A Landau-level droplet of eight spin-polarized fermions at L = 49 with Coulomb repulsion: bounds from smaller clusters

Eight spin-polarized fermions in the plane are restricted to one Landau level, with orbitals of angular momentum 0, 1, 2, … and total angular momentum L = 49, which leaves 525 states. A pair of relative angular momentum m (odd) has the energy V_m = (2m − 1)!!/(2m)!!, which is 1/r in the lowest level, scaled. Bound the least interaction energy E.

Bounds are rounded outwards (lower ones down, upper ones up), the certificate's constant down, and the first term of each S(x) up. Gaps come from the printed numbers.

The energy is Σ V_m n_m, where n_m ≥ 0 is the mean number of pairs with that m, so conditions on the n_m bound it from below. The m of the 28 pairs sum to 8/2 times the part of L that isn't in the centre of mass, so Σ m n_m ≤ 8·49/2 = 196, a mean m ≤ 7. The optimum, on the convex hull of V_m, is n₇ = 28, with V₇ = 429/2048, so E ≥ 28·(429/2048) → 5.86.

The guiding-centre structure factor at wave number √x is a mean square. Averaged over directions, that says S(x) = 4 exp(x/2) + Σ n_m L_m(x) ≥ 0, with Laguerre's L_m. With the first term rounded up, that optimum has S(0.5) ≈ 5.14 + 28·(−0.518) ≈ −9.4. Imposing it at 19 points up to x = 5 gives 6.93, at n₁ ≈ 0.252, n₃ ≈ 15.00, n₉ ≈ 4.71, n₁₁ ≈ 4.72 and n₁₇ ≈ 3.32 (rounded afterwards). The rounded certificate is V_m ≥ 0.4273 − 0.0183 m + 0.207 L_m(0.5) + 0.0151 L_m(0.6) + 0.0372 L_m(1.5) for m = 1, 3, …, 49, so E ≥ 28·0.4273 − 0.0183·196 − 0.207·5.14 − 0.0151·5.4 − 0.0372·8.47 ≥ 6.91. The unrounded certificate, which isn't printed, proves the stronger 6.93.

Clusters give another bound. Let e_k(M) be the least energy of k particles with angular momentum M. Any k of the eight have the same energy per pair as the whole, and a mean internal M ≤ 49(k − 1)/7, so the lower convex hull of e_k over all M ≤ 49 bounds that energy. Only M near the mean are listed, but the hull also takes in the others, bounded by diagonalization or by the hull for k − 1.
k = 3, mean M ≤ 14: for M = 9 to 19, e₃ ≥ 0.8085, 0.8085, 0.7785, 0.6986, 0.6986, 0.6823, 0.6234, 0.6234, 0.6117, 0.5682, 0.5682. The hull rests on M = 12 and 15, so E ≥ (28/3)·[(1/3)·0.6986 + (2/3)·0.6234] ≥ 6.05.
k = 4, mean M ≤ 21: for M = 16 to 26, e₄ ≥ 1.6519, 1.6131, 1.4733, 1.4733, 1.4423, 1.4038, 1.3289, 1.3289, 1.305, 1.2838, 1.219. The hull rests on M = 18 and 22, so E ≥ (28/6)·[(1/4)·1.4733 + (3/4)·1.3289] ≥ 6.37.
k = 5, mean M ≤ 28: for M = 23 to 33, e₅ ≥ 2.7221, 2.6774, 2.5357, 2.5227, 2.4924, 2.4533, 2.4124, 2.2875, 2.2875, 2.2562, 2.2183. The hull rests on M = 25 and 30, so E ≥ (28/10)·[(2/5)·2.5357 + (3/5)·2.2875] ≥ 6.68.

From above, the best single configuration, in the orbitals 0, 4, 5, 6, 7, 8, 9, 10, has n₁, n₃, …, n₁₅ ≈ 4.60, 5.87, 4.15, 2.67, 2.65, 2.66, 2.49, 1.65 and, from all its unrounded n_m, E ≤ 7.45. Diagonalization gives 3.63, 6.98, 4.15, 2.88, 2.62, 2.48, 2.12, 1.54 and E ≤ 7.29.
bound | largest matrix | E ≥ | gap/7.29 | time
pairs | 1 | 5.86 | 20% | –
pairs and S(x) | 1 | 6.93 | 4.9% | 30 ms
k = 3 | 30 | 6.05 | 17% | 20 ms
k = 4 | 150 | 6.37 | 13% | 50 ms
k = 5 | 918 | 6.68 | 8.4% | 1 s

For L = 46 to 51, the best of these methods, rerun at each L (reaching k = 7, 7, 5, 5, 5 and 5, with clusters capped at 1,600 states), put E in [7.35, 7.53], [7.28, 7.53], [7.00, 7.41], [6.93, 7.29], [6.85, 7.29], [6.78, 7.20].